Spin-polarized electrons in the n = 1 Landau level at ν = 3/5 with Thomas–Fermi repulsion: bounds in the thermodynamic limit

Spin-polarized electrons are restricted to the n = 1 Landau level of the infinite plane, at filling ν = 3/5. In units of the magnetic length ℓ and e²/ℓ, the potential's Fourier transform is 2πf(q)/q with f = q/(1/2 + q), the level's form factor is F(q) exp(−q²/4) with F = 1 − (1/2) q², and a uniform background cancels the q = 0 term. Bound e, the least energy per particle of a translation-invariant state.

Bounds are rounded outwards (lower ones down, upper ones up). Gaps come from the printed numbers.

A full level has the exchange energy −X, with X = ½∫ f F² exp(−q²/2) dq ≈ 0.24526 (rounded up), and uniform Hartree–Fock has e₀ = −νX ≈ −0.1472. Fourier components b_G of the local filling add Σ b_G² U(G)/(2ν), where U is the direct minus the exchange potential. These periodic states (the crystals are triangular), averaged over translations, bound e from above. Each shows its first shells with |b_G| > 0.002, with U at the unrounded G, and r collects the other shells and the rounding.
Stripes of wave number 1.25, G ≈ 1.25, 2.50, 3.75: e₀ + (5/6)·[2·0.303²·(−0.153) + 2·0.094²·(−0.102) + 2·0.062²·(−0.064) + r] ≤ −0.1727, with r ≈ −0.00023.
Hole crystal, G ≈ 1.70, 2.95, 3.41: e₀ + (5/6)·[6·0.193²·(−0.126) + 6·0.048²·(−0.097) + 6·0.018²·(−0.079) + r] ≤ −0.171, with r ≈ 5×10⁻⁶.
Two-hole bubbles, G ≈ 1.20, 2.09, 2.41: e₀ + (5/6)·[6·0.177²·(−0.151) + 6·0.012²·(−0.105) + 6·0.042²·(−0.102) + r] ≤ −0.1745, with r ≈ −0.0033.
Three-hole bubbles, G ≈ 0.98, 1.70, 1.97: e₀ + (5/6)·[6·0.174²·(−0.112) + 6·0.019²·(−0.126) + 6·0.047²·(−0.109) + r] ≤ −0.168, with r ≈ −0.003.

The pair projector on relative angular momentum m has the Fourier transform 4π L_m(q²) exp(−q²/2), with Laguerre's L_m. A positive-definite interaction costs at least its Hartree energy less its self-energy, which for that projector is ν − (−1)^m per particle. Pairs with even m don't occur, so their energies can be changed freely, and the others can be lowered. So add any pair energies w_m with w_m ≤ 0 for odd m and P(q) = f F² + 2q Σ w_m L_m(q²) ≥ 0 for q ≥ 0. As hole pairs can't be negative, the number of pairs per particle at each odd m is also at least 2(2ν − 1)/ν = 2/3. Then e ≥ −X − (2/5) Σ_even w_m + (14/15) Σ_odd w_m.
With w₀, …, w₄ = −0.0824, 0, −0.0805, −0.0088, 0.0001, Σ w_m L_m(x) = −0.1716 + 0.187 x − 0.1063 x²/2! + 0.0084 x³/3! + 0.0001 x⁴/4!, at x = q². An exact root count shows P ≥ 0, with local minima of 0.00011 at q ≈ 1.50 and 0.025 at q ≈ 3.01. So e ≥ −0.24526 + (−2/5)·(−0.1628) + (14/15)·(−0.0088) ≥ −0.1884.

The table gives the best such bound, with w_m to six places, as more m are used, so its rows are separate certificates that can beat the more coarsely rounded working above. It also describes the dual optimum (uncertified): the rings where P = 0, which carry all its structure factor, and its pairs per particle in each channel, which would be 6/5 without correlations.
m ≤ | e ≥ | gap | first rings, q | pairs, m = 1, 3, … | time
0 | −0.2453 | 259% | – | – | 40 ms
2 | −0.2453 | 259% | – | – | 0.1 s
4 | −0.1882 | 50% | 1.50, 3.05 | 0.89, 0.67 | 0.3 s
6 | −0.1881 | 50% | 1.55, 3.10 | 0.85, 0.67, 2.75 | 0.3 s
8 | −0.1881 | 50% | 1.55, 3.10 | 0.85, 0.67, 2.75, 1.05 | 0.3 s
12 | −0.1879 | 49% | 1.51, 2.85, 3.33 | 0.87, 0.67, 2.46, 1.11 | 0.2 s
20 | −0.1878 | 49% | 1.50, 2.83, 3.36 | 0.88, 0.67, 2.40, 1.19 | 0.5 s
32 | −0.1878 | 49% | 1.50, 2.79, 3.16 | 0.88, 0.67, 2.37, 1.22 | 1 s
So −0.1878 ≤ e ≤ −0.1745, with the lower bound from the row m ≤ 20, whose own certificate isn't printed. Gaps are shares of e₀ − (−0.1745) = 0.0273, and include the trial state's error.

Other fillings, with m ≤ 20:
ν | e ≥ | e ≤ | best state tried
1/6 | −0.0993 | −0.0944 | electron crystal
1/4 | −0.1283 | −0.1146 | electron crystal
1/3 | −0.1472 | −0.1265 | electron crystal
2/5 | −0.1591 | −0.1392 | two-electron bubbles
1/2 | −0.1760 | −0.1561 | two-electron bubbles